The ⁴W terms of h¹⁷ with contact repulsion: a test of Hund's first rule by pair counting

17 spin-½ fermions occupy the 22 states of one l = 5 shell, without spin–orbit coupling. With n_λ the number of pairs of orbital angular momentum λ,
H = 100 n₀ + 26 n₂ + 15 n₄ + 12 n₆ + 12 n₈ + 18 n₁₀,
scaled and rounded from a contact repulsion. Bound E, the lowest of the two ⁴W terms, and compare it with the term that Hund's rules pick.

Bounds are rounded outwards (lower ones down, upper ones up), and the distance to Hund's term up. Gaps and percentages come from the printed numbers.

Hund's term ⁶U occurs once and contains the determinant with m = 5, …, −5 up and m = 5, 4, 3, 2, 1, 0 down. That has n₀ = 6/11, n₁ = 54/11, n₂ = 30/11, n₃ ≈ 11.86, n₄ = 54/11, n₅ = 58/3, n₆ = 78/11, n₇ ≈ 27.43, n₈ = 102/11, n₉ ≈ 36.46 and n₁₀ = 126/11, so, from the unrounded numbers, E(⁶U) ≈ 601.64.

Minimizing ⟨H⟩ over mean n_λ ≥ 0, under conditions that every state obeys, bounds E from below. Of the 136 pairs, spin 3/2 makes Y = n₁ + n₃ + n₅ + n₇ + n₉ = S(S + 1)/2 + 3·17·15/8 = 195/2 triplets. L = 17 fixes X = 2 n₁ + 6 n₂ + 12 n₃ + 20 n₄ + 30 n₅ + 42 n₆ + 56 n₇ + 72 n₈ + 90 n₉ + 110 n₁₀ at 306 + 17·15·30 = 7956. So E ≥ 462.0, at n₆ = 46/5, n₇ = 195/2 and n₈ = 293/10. The squares of the charge and spin multipoles of rank k ≤ 10 can't be negative: G_k = 17 + 2 Σ R_k n_λ ≥ 0 and G′_k = 51 + 2 (Σ_(λ odd) − 3 Σ_(λ even)) R_k n_λ ≥ 0, with the 6j symbol R_k = 11(−1)^λ{5 5 λ; 5 5 k}. The five holes form pairs too. In a channel of w = 2λ + 1 (singlet) or 3(2λ + 1) (triplet) states, reordering the operators counts h_λ = n_λ + w(1 − 2·17/22) ≥ 0 of them, so n₀ ≥ 6/11, n₁ ≥ 54/11, n₂ ≥ 30/11, n₃ ≥ 126/11, n₄ ≥ 54/11, n₅ ≥ 18, n₆ ≥ 78/11, n₇ ≥ 270/11, n₈ ≥ 102/11, n₉ ≥ 342/11 and n₁₀ ≥ 126/11. With v particles unpaired (the seniority), the quasi-spin Casimir gives n₀ = (17 − v)(7 − v)/44. Only v = 5 occurs here, so n₀ = 6/11.

Each step imposes the violated condition that raises the bound most. Only the closest runners-up are named, and bounds come from the unrounded minima.
1. Imposing n₁₀ ≥ 126/11 gives E ≥ 530.7, at n₆ ≈ 23.71, n₇ = 195/2, n₈ ≈ 3.34 and n₁₀ = 126/11. In its place, n₀ ≥ 6/11 would give 510.0, n₂ ≥ 30/11 would give 500.1 and n₄ ≥ 54/11 would give 476.7.
2. Imposing n₀ ≥ 6/11 gives E ≥ 578.7, at n₀ = 6/11, n₆ = 112/5, n₇ = 195/2, n₈ = 41/10 and n₁₀ = 126/11. In its place, n₂ ≥ 30/11 would give 568.9, n₄ ≥ 54/11 would give 545.4 and n₁ ≥ 54/11 would give no gain.
3. Imposing n₂ ≥ 30/11 gives E ≥ 616.9, at n₀ = 6/11, n₂ = 30/11, n₆ = 82/5, n₇ = 195/2, n₈ ≈ 7.37 and n₁₀ = 126/11. In its place, n₄ ≥ 54/11 would give 593.4.
4. Imposing n₄ ≥ 54/11 gives E ≥ 631.6, at n₀ = 6/11, n₂ = 30/11, n₄ = 54/11, n₆ = 434/55, n₇ = 195/2, n₈ ≈ 10.97 and n₁₀ = 126/11. In its place, n₁ ≥ 54/11 would give no gain.
5. Imposing n₁ ≥ 54/11 gains nothing, but moves the minimum to n₀ = 6/11, n₁ = 54/11, n₂ = 30/11, n₄ = 54/11, n₇ ≈ 91.76, n₈ = 415/22, n₉ ≈ 0.834 and n₁₀ = 126/11.
6. Imposing n₃ ≥ 126/11 gains nothing, but moves the minimum to n₀ = 6/11, n₁ = 54/11, n₂ = 30/11, n₃ = 126/11, n₄ = 54/11, n₆ = 415/22, n₇ ≈ 48.83, n₉ ≈ 32.30 and n₁₀ = 126/11.
7. Imposing n₅ ≥ 18 gains nothing, but moves the minimum to n₀ = 6/11, n₁ = 54/11, n₂ = 30/11, n₃ = 126/11, n₄ = 54/11, n₅ = 18, n₆ = 415/22, n₇ ≈ 17.07, n₉ ≈ 46.07 and n₁₀ = 126/11.
8. Imposing n₇ ≥ 270/11 gains nothing, but moves the minimum to n₀ = 6/11, n₁ = 54/11, n₂ = 30/11, n₃ = 126/11, n₄ = 54/11, n₅ = 18, n₆ ≈ 10.39, n₇ = 270/11, n₈ = 466/55, n₉ = 849/22 and n₁₀ = 126/11.
9. Imposing n₈ ≥ 102/11 gains nothing, but moves the minimum to n₀ = 6/11, n₁ = 57/11, n₂ = 30/11, n₃ = 126/11, n₄ = 54/11, n₅ = 18, n₆ = 211/22, n₇ = 270/11, n₈ = 102/11, n₉ = 843/22 and n₁₀ = 126/11.
10. G₃ = 17 − (2730 n₀ + 2184 n₁ + 1232 n₂ + 129 n₃ − 805 n₄ − 1260 n₅ − 1036 n₆ − 168 n₇ + 924 n₈ + 1260 n₉ − 900 n₁₀)/1365 is −0.210 there. Imposing G₃ ≥ 0 gains nothing, but moves the minimum to n₀ = 6/11, n₁ ≈ 5.05, n₂ = 30/11, n₃ ≈ 11.60, n₄ = 54/11, n₅ = 18, n₆ = 211/22, n₇ = 270/11, n₈ = 102/11, n₉ ≈ 38.30 and n₁₀ = 126/11.
11. G₄ = 17 + (234 n₀ + 156 n₁ + 36 n₂ − 69 n₃ − 107 n₄ − 60 n₅ + 36 n₆ + 96 n₇ + 36 n₈ − 108 n₉ + 36 n₁₀)/117 is −0.78 there. Imposing G₄ ≥ 0 gains nothing, but moves the minimum to n₀ = 6/11, n₁ ≈ 5.088, n₂ = 30/11, n₃ = 126/11, n₄ = 54/11, n₅ = 18, n₆ ≈ 9.379, n₇ ≈ 24.976, n₈ ≈ 9.485, n₉ ≈ 37.982 and n₁₀ = 126/11.
12. G₅ = 17 − (156 n₀ + 78 n₁ − 22 n₂ − 72 n₃ − 40 n₄ + 33 n₅ + 59 n₆ − 6 n₇ − 66 n₈ + 45 n₉ − 9 n₁₀)/78 is −0.67 there. Imposing G₅ ≥ 0 gains nothing, but moves the minimum to n₀ = 6/11, n₁ ≈ 5.05, n₂ = 30/11, n₃ = 126/11, n₄ = 54/11, n₅ = 18, n₆ ≈ 9.11, n₇ ≈ 25.32, n₈ ≈ 9.75, n₉ ≈ 37.68 and n₁₀ = 126/11.
Now all 31 hold. The linear program's multipliers give a certificate, in which no term after the first is negative in this sector. Using Σ n_λ = 136,
H = 6948/11 + 6 h₁₀ + 88 h₀ + 14 h₂ + 3 h₄ − 12 (Y − 195/2) ≥ 6948/11.

The best ⁴W vector in 4 determinants, with n_λ ≈ 0.55, 4.91, 2.73, 11.54, 4.91, 18.90, 7.33, 26.73, 10.39, 35.42, 12.59, gives E ≤ 638.5. Its excess of 6.9 over 631.6 comes from the certificate's terms (multiplier times value in the unrounded state), led by 6·1.14 for h₁₀ (99%). The other 1% is rounding. The linear program (9 ms) leaves a gap of 19% of 36.9, that vector's distance to ⁶U. For O cubic in the fermion operators, O†O + OO† ≥ 0 has no three-body part. These T1 and T2 conditions (0.2 s) raise the bound to 634.5 (gap 11%).
So 32.8 ≤ E − E(⁶U) ≤ 36.9, with the lower bound from the run with T1 and T2, whose own certificate isn't printed. The ⁴W terms obey Hund's first rule, as is proved from step 3 on.

Lower and upper bounds on the lowest term of each of these types, measured from ⁶U:
term | how many | linear program | + T1, T2 | at most
⁴O | 12 | 29.9 | 29.9 | 30.7
⁴Q | 10 | 29.9 | 29.9 | 31.1
⁴R | 8 | 29.9 | 29.9 | 30.9
⁴T | 6 | 29.9 | 29.9 | 32.2
⁴U | 4 | 29.9 | 29.9 | 34.9
⁴V | 3 | 29.9 | 31.1 | 33.9
⁴W | 2 | 29.9 | 32.8 | 36.9
⁴X | 1 | 31.8 | 35.8 | 39.7
⁴Y | 1 | 35.2 | 39.1 | 41.1